Local energies of the spin-(1, ½) Heisenberg dimerized J₁–J₂ chain

Each cell n ∈ ℤ has spins aₙ and bₙ of lengths 1 and ½ (ħ = 1), and

H = Σₙ [−aₙ·bₙ + 0.75 bₙ·aₙ₊₁ + aₙ·aₙ₊₁ + bₙ·bₙ₊₁].

Bound the ground-state energy per cell, e, by Barta's inequality with Jastrow functions.

Bounds are rounded outwards (lower ones down, upper ones and ⟨H⟩ up), but a fraction's decimal after ≈ is rounded to the nearest. Gaps come from the printed bounds.

Turning a₁, b₁, a₃, b₃, … by π about z leaves no positive off-diagonal element. The ground state is then nonnegative, so for any ψ > 0, e is an average of the local energy Hψ/ψ per cell over configurations, and at least its minimum. For spins of length s and z component m, put ψ = φ Π √binomial(2s, s + m). A step from m to m ± 1 then contributes s ∓ m in place of a square root. A pattern lists the sites in the order a₁, b₁, a₂, … and repeats. In patterns, +, 0 and − are m = 1, 0 and −1.

For φ = 1 the local energy is 1.125 on +↑, −0.375 on +↓, −1.625 on 0↑, −0.625 on +↑+↓, −3.625 on +↑−↑, −5.375 on +↑−↓ and −3.875 on +↓−↑, and a search of all patterns finds nothing lower than −5.375.

For φ = Πₙ u^((aᶻₙ)²), lowering aᶻₙ and raising bᶻₙ multiplies φ by u^(−2aᶻₙ + 1); lowering bᶻₙ and raising aᶻₙ₊₁, by u^(2aᶻₙ₊₁ + 1); lowering aᶻₙ and raising aᶻₙ₊₁, by u^(−2aᶻₙ + 2aᶻₙ₊₁ + 2); lowering bᶻₙ and raising bᶻₙ₊₁, by 1 (with the values before the move).

pattern | local energy | at u = 7/5
+↑ | 1.125 | 1.1250
+↓ | 1.375 − 1.75u⁻¹ | 0.1250
0↑ | 0.25 − 0.875u − u² | −2.9350
+↑+↓ | 0.25 − 0.875u⁻¹ | −0.3750
+↑0↓ | −2.1875 − 0.375u⁻¹ − 0.4375u | −3.0679
+↑−↓ | −2.625 − 2u⁻² − 0.75u⁻¹ | −4.1811
0↑0↓ | −0.75 − 0.875u − u² | −3.9350

Each piece of the local energy depends on at most three consecutive spins, so a configuration is a path through overlapping words, and the lowest is a cycle. The table shows a few, including the lowest from a search of them all, the pattern +↑−↓, so e ≥ −1639/392 ≈ −4.1811.

For φ = Πₙ u^((aᶻₙ)²) v^(2 aᶻₙbᶻₙ) w^(2 bᶻₙaᶻₙ₊₁), lowering aᶻₙ and raising bᶻₙ multiplies φ by u^(−2aᶻₙ + 1) v^(2aᶻₙ − 1) w^(−2bᶻₙ₋₁ + 2aᶻₙ₊₁); lowering bᶻₙ and raising aᶻₙ₊₁, by u^(2aᶻₙ₊₁ + 1) v^(−2aᶻₙ + 2bᶻₙ₊₁) w^(−2aᶻₙ₊₁ − 1); lowering aᶻₙ and raising aᶻₙ₊₁, by u^(−2aᶻₙ + 2aᶻₙ₊₁ + 2) v^(−2bᶻₙ + 2bᶻₙ₊₁) w^(−2bᶻₙ₋₁ + 2bᶻₙ); lowering bᶻₙ and raising bᶻₙ₊₁, by v^(−2aᶻₙ + 2aᶻₙ₊₁) w^(−2aᶻₙ₊₁ + 2aᶻₙ₊₂).

pattern | local energy | at u = 4/3, v = 9/7, w = 10/9
+↑ | 1.125 | 1.1250
+↓ | 1.375 − u⁻¹vw³ − 0.75u⁻¹v³w | −1.2761
0↑ | 0.25 − 0.5uv⁻¹w − 0.375uvw⁻¹ − u² | −2.6825
+↑+↓ | 0.25 − 0.875u⁻¹vw | −0.6875
+↑−↓ | −2.125 − 2u⁻²v⁻²w² − 0.75u⁻¹v⁻³w − 0.5v⁻⁴w⁴ | −3.5381
+↓−↑ | −0.375 − 2u⁻²v²w⁻² − u⁻¹vw⁻³ − 0.5v⁴w⁻⁴ | −3.4807
0↑0↓ | −0.75 − 0.875uv⁻¹w⁻¹ − 0.5(u²v⁻²w² + u²v²w⁻²) | −3.4207
+↑−↑+↓0↑−↓+↓−↑0↓ | −0.59375 − 0.5(u⁻²w² + u⁻²v² + u⁻¹vw⁻¹) − 0.375u⁻¹v⁻¹w − 0.25(v⁻²w² + v²w⁻²) − 0.125(v⁻²w⁴ + v²w² + v⁴w⁻² + uv⁻¹w) − 0.09375uvw⁻¹ | −3.54004

With words of five spins, the search finds no cycle below the pattern +↑−↑+↓0↑−↓+↓−↑0↓, so e ≥ −3.5401.

For φ = Πₙ u^(aᶻₙaᶻₙ₊₁) v^(2 bᶻₙaᶻₙ₊₁) w^(2 bᶻₙbᶻₙ₊₁), lowering aᶻₙ and raising bᶻₙ multiplies φ by u^(−aᶻₙ₋₁ − aᶻₙ₊₁) v^(−2bᶻₙ₋₁ + 2aᶻₙ₊₁) w^(2bᶻₙ₋₁ + 2bᶻₙ₊₁); lowering bᶻₙ and raising aᶻₙ₊₁, by u^(aᶻₙ + aᶻₙ₊₂) v^(−2aᶻₙ₊₁ − 1) w^(−2bᶻₙ₋₁ − 2bᶻₙ₊₁); lowering aᶻₙ and raising aᶻₙ₊₁, by u^(−aᶻₙ₋₁ + aᶻₙ − aᶻₙ₊₁ + aᶻₙ₊₂ − 1) v^(−2bᶻₙ₋₁ + 2bᶻₙ); lowering bᶻₙ and raising bᶻₙ₊₁, by v^(−2aᶻₙ₊₁ + 2aᶻₙ₊₂) w^(−2bᶻₙ₋₁ + 2bᶻₙ₊₂).

pattern | local energy | at u = 5/7, v = 6/7, w = 4/5
+↑ | 1.125 | 1.1250
+↓ | 1.375 − 0.75u⁻²vw⁻² − u⁻²v³w⁻² | −2.5223
0↑ | 0.25 − u⁻¹ − 0.375v⁻¹w⁻² − 0.5vw⁻² | −2.5032
+↑+↓ | 0.75 − 0.875u⁻²vw² − 0.5w² | −0.5108
+↑−↓ | −2.125 − 0.5v⁴w² − 0.75u²vw² − 2u³v² | −3.0431
0↑0↓ | −0.25 − 0.5(u⁻¹v⁻² + u⁻¹v² + w²) − 0.875v⁻¹w² | −2.6904
+↑+↓−↓−↑ | 0.375 − u⁻¹v⁻² − 0.25v⁻⁴w⁻² − 0.5v⁻³ | −3.04822
+↓0↓−↑0↑ | 0.4375 − 0.5(u⁻¹v⁻² + u⁻¹) − 0.25v⁻²w⁻² − 0.9375v⁻¹ | −2.8407

With words of seven spins, the search finds no cycle below the pattern +↑+↓−↓−↑, so e ≥ −3.0483.

A matrix-product state of bond dimension 32 gives e ≤ −2.613. Each row below optimizes one factor for every product of z components of its type and of even degree. Distances count places in the order above. The factors printed above were simplified, so a row of the same type can do better. A gap is the distance to −2.613 as a fraction of |e| ≈ 2.613.

products | factors | e ≥ | gap | some lowest patterns | ⟨H⟩ in ψ | time
one site | 1 | −4.103 | 57% | +↑−↓, 0↑0↓ | −1.944 | 0.01 s
pairs, distance ≤ 1 | 3 | −3.498 | 34% | +↑−↓, +↓−↑, 0↑0↓ | −1.706 | 0.01 s
pairs, distance ≤ 2 | 5 | −2.928 | 12% | +↑−↓, 0↑0↓, +↓0↓−↑0↑ | −2.471 | 0.02 s
pairs, distance ≤ 3 | 7 | −2.837 | 8.6% | +↑−↓, +↓−↑, 0↑0↓ | −2.500 | 0.08 s
pairs, distance ≤ 4 | 9 | −2.834 | 8.5% | +↑−↓, +↓−↑, 0↑0↓ | −2.506 | 0.4 s
degree ≤ 4, distance ≤ 2 | 9 | −2.860 | 9.5% | +↑−↓, 0↑0↓, +↑+↓−↓−↑ | −2.471 | 0.05 s
degree ≤ 4, distance ≤ 3 | 19 | −2.795 | 7.0% | +↑−↓, 0↑0↓, +↑+↓−↓−↑ | −2.499 | 0.2 s

So local energies and that state give −2.795 ≤ e ≤ −2.613. The lower bound comes from the optimized factors of the row “degree ≤ 4, distance ≤ 3”, by a separate certificate that is not printed. For comparison, locally translation-invariant density matrices on nine spins give e ≥ −2.695 (2 s), a gap of 0.082, which is 2.2 times narrower than the 0.182 of local energies. Altogether, with those density matrices, −2.695 ≤ e ≤ −2.613.